Gap between bands 1 and 2 in the continuum model of graphene twisted by 1.5°, with a sublattice mass

Write wave vectors in the basis of two unit moiré reciprocal vectors, the second 60° anticlockwise of the first, so that G has integer entries and K = (1/3, 1/3). In one valley and in meV, layer 1 has 450 σ·p + 15 σz with p = k + G + K, and layer 2 has 450 σ·p − 15 σz with p = k + G − K. Tunnelling from 2 to 1 is T = Σ (60 + 100 σ·n) exp(iq·r), over q = (−1/3, −1/3), (2/3, −1/3), (−1/3, 2/3), where n is q's direction turned anticlockwise by 90°. Number the bands in order as …, −1, 1, …, continuing from the bare cones. Bound Δ = min E₂(k) − max E₁(k).

Bounds, including those on ‖W‖ and |k| below, are rounded outwards (lower ones down, upper ones up). Percentages and bounds on Δ come from the printed numbers.

T is 60 times one sum of three phases on its diagonal, and 100 times two others off it, and the three sums' squared sizes add up to 9. So W, which is all of H but the kinetic term, has ‖W‖ ≤ 3√(60² + 100²) + 15 ≤ 365.

H has no lowest level, so a truncated matrix A gives no bound by itself. In the window |E| < 240, and for |k| ≤ 0.578, an omitted wave keeps a margin d = 450(|G ± K| − 0.578) − 365 − 240. If every d is positive, the omitted block of H − E has an inverse between ±1/d, even while W is being switched on. So by the Schur complement, with N states kept, bands 1 and 2 lie between levels N/2 + 1 and N/2 + 2 of A − R and the same levels of A + R, where R = Σ W|p⟩⟨p|W/d over the omitted states. A bound counts only if it falls inside the window. Where a coarse search puts the edges:

states | least d | E₁ at Γ, in A | certified | E₂ at (0, 1/6), in A | certified
24 | 450(√(7/3) − 0.578) − 605 ≈ −178 | 74.74 | no bound | 123.22 | no bound
48 | 450(√(13/3) − 0.578) − 605 ≈ 72 | 74.26 | [72.1, 75.8] | 122.58 | [120.4, 123.9]
108 | 450(√(25/3) − 0.578) − 605 ≈ 434 | 74.258 | [74.257, 74.258] | 122.556 | [122.555, 122.556]

In A, E₁ is too high with 24 states, and E₂ is too high with 24 or 48 states. Threefold rotations leave 1/3 of the zone, a polygon with corners Γ = (0, 0), M′ = (1/2, −1/2), M = (0, 1/2), K′ = (2/3, −1/3) and K = (1/3, 1/3).

k | bare cones | E₁ | E₂
Γ | 260, 260 | [74.2, 74.3] | [132.3, 132.4]
M′ | 130, 130 | [30.1, 30.2] | [178.6, 178.7]
K | 0, 260 | [5.8, 5.9] | [204.0, 204.1]
K′ | 0, 260 | [5.8, 5.9] | [204.0, 204.1]

A is affine in k. On a triangle, the top Ritz value of A + R in the centre's states up to band 1 is convex, and so greatest at a corner. Six triangles give E₁ ≤ 102.9:

corners | top Ritz value there
Γ, M, (1/6, 1/6) | 98.6, 51.9, 45.5
Γ, (1/3, −1/6), K | 102.9, 53.3, 48.6
Γ, M′, (1/3, −1/6) | 98.6, 51.9, 45.5
(1/6, 1/6), M, K | 46.1, 47.5, 13.9
(1/3, −1/6), M′, K′ | 46.1, 47.5, 13.9
(1/3, −1/6), K′, K | 45.4, 34.3, 64.7

For E₂, add to A − R a large multiple of the projector on the centre's states up to band 1. By its rank, the least eigenvalue is still at most the level that bounds E₂. That is concave, and so least at a corner. Six triangles give E₂ ≥ 91.7:

corners | least eigenvalue there
Γ, M, (1/6, 1/6) | 92.1, 140.2, 143.2
Γ, (1/3, −1/6), K | 91.7, 136.5, 162.2
Γ, M′, (1/3, −1/6) | 92.1, 140.2, 143.2
(1/6, 1/6), M, K | 139.1, 158.3, 198.5
(1/3, −1/6), M′, K′ | 139.1, 158.3, 198.5
(1/3, −1/6), K′, K | 145.2, 176.6, 147.4

Conversely, E₁ ≥ 74.257 at Γ and E₂ ≤ 122.365 at (9/64, −9/64), found by the bisection below, so Δ ≤ 48.108. The slack is the distance to that, as a share of its size. Now bisect the worst cell repeatedly, each half keeping its parent's bound if that is better.

triangles | max E₁ ≤ | min E₂ ≥ | Δ ≥ | slack | time
6 + 6 | 102.9 | 91.7 | −11.2 | 123% | 0.2 s
24 + 24 | 75.8 | 120.5 | 44.7 | 7.1% | 1.1 s
100 + 100 | 74.258 | 122.321 | 48.063 | 0.094% | 4.4 s

So 48.063 ≤ Δ ≤ 48.108 meV. Discarding the cells whose bounds rule them out puts the maximum within 0.0023 of Γ and the minimum within 0.032 of (9/64, −9/64), up to symmetry, so the gap is indirect.